Ising triangle of three spins with a mode that stretches one bond

With Pauli matrices X, Y, Z, and no cut-off on the quanta, whose energy is the unit,
H = h + a†a + gV(a + a†), g = 0.8,
h = 0.25(X₁ + X₂ + X₃) + Z₁Z₂ + Z₁Z₃ + Z₂Z₃,
V = Z₁Z₂.
Enclose the lowest energy E.

Bounds are rounded outwards (lower ones down, upper ones up). Gaps come from the printed numbers.

h has the lowest level −1.541. With |A|² = A†A, dropping |a + gV|² leaves h − 0.64V² ≥ −2.182, where
V² = 1.
The bound ignores the commutators
C = [h, V] = −0.5i(Y₁Z₂ + Z₁Y₂),
D = [V, C] = −X₁ − X₂,
C†C = 0.5 + 0.5X₁X₂.

Eigenstates have ⟨[H, Va]⟩ = ⟨(C − V)a − gV²⟩ = 0. Adding cg times this and its adjoint turns the square into |a + g(1 − c)V − gcC|², and leaves h − g²[(1 + c²)V² − c(1 − c)D + c²C†C]. Its lowest level, a lower bound on E for any c, is at least −2.107 at c = 0.1, −2.087 at 0.15, −2.079 at 0.2, −2.082 at 0.25 and −2.098 at 0.3 (near the best of eleven values tried, 10 ms in all). For c = 0.2 the operator is
h − 0.6656V² + 0.1024D − 0.0256C†C = −0.6784 + 0.1476(X₁ + X₂) + 0.25X₃ − 0.0128X₁X₂ + Z₁Z₂ + Z₁Z₃ + Z₂Z₃.

The adiabatic bound works with the coordinate q = (a + a†)/2 instead. The zero-point energy of an oscillator of frequency κ gives a†a ≥ (1 − κ²)q² − (1 − κ)/2, and what is left can be minimized at each q. The lowest level of h + 1.6qV is concave in q, so it lies above its chords, and its slope is at most 1.6 in size. At q = −1, −0.8, …, 1 it is at least −2.663, −2.356, −2.057, −1.779, −1.566, −1.542, −1.728, −1.997, −2.291, −2.596, −2.905. With κ = 0.35 the worst piece is −1.36 − 1.545q + 0.8775q² − 0.325, at q ≈ 0.880, so E ≥ −2.366. A finer grid gives −2.364 at κ = 0.35, and a coherent state at q = 0.75 gives E ≤ −1.955.

Ritz gives −1.864 with 1 quantum, −1.961 with 2, −1.9971 with 4 and −1.9983999 with 8. From below, E ≥ x if every 8×8 pivot Fₙ = h + n − x − (n + 1)g²VFₙ₊₁⁻¹V is positive, where a completed square shows Fₙ ≥ n/2 for large n. With that and Ritz at 16 quanta, E is in [−1.9984002, −1.9984001] (40 ms). Relative to the shift from h's level (≈ 0.457) the gaps are 40% (square), 18% (commutator) and 80% (adiabatic).

uncertified means | h | D | C†C
lowest level at c = 0 | −1.54 | 1.54 | 0.88
at c = 0.2 | −1.53 | 1.39 | 0.91
Ritz state, with ⟨a†a⟩ ≈ 0.47 | −1.41 | 0.80 | 0.95

As g varies, with the lower bounds on the left:
g | square | commutator (c) | adiabatic (κ) | E | coherent state
0.2 | −1.582 | −1.575 (0.2) | −1.649 (0.88) | [−1.566, −1.565] | −1.546
0.4 | −1.702 | −1.675 (0.2) | −1.825 (0.65) | [−1.642, −1.641] | −1.580
0.6 | −1.902 | −1.842 (0.2) | −2.063 (0.5) | [−1.780, −1.779] | −1.711
0.8 | −2.182 | −2.079 (0.2) | −2.364 (0.35) | [−1.999, −1.998] | −1.955
1.2 | −2.982 | −2.792 (0.15) | −3.182 (0.15) | [−2.733, −2.732] | −2.724
1.6 | −4.102 | −3.865 (0.1) | −4.307 (0.1) | [−3.833, −3.832] | −3.830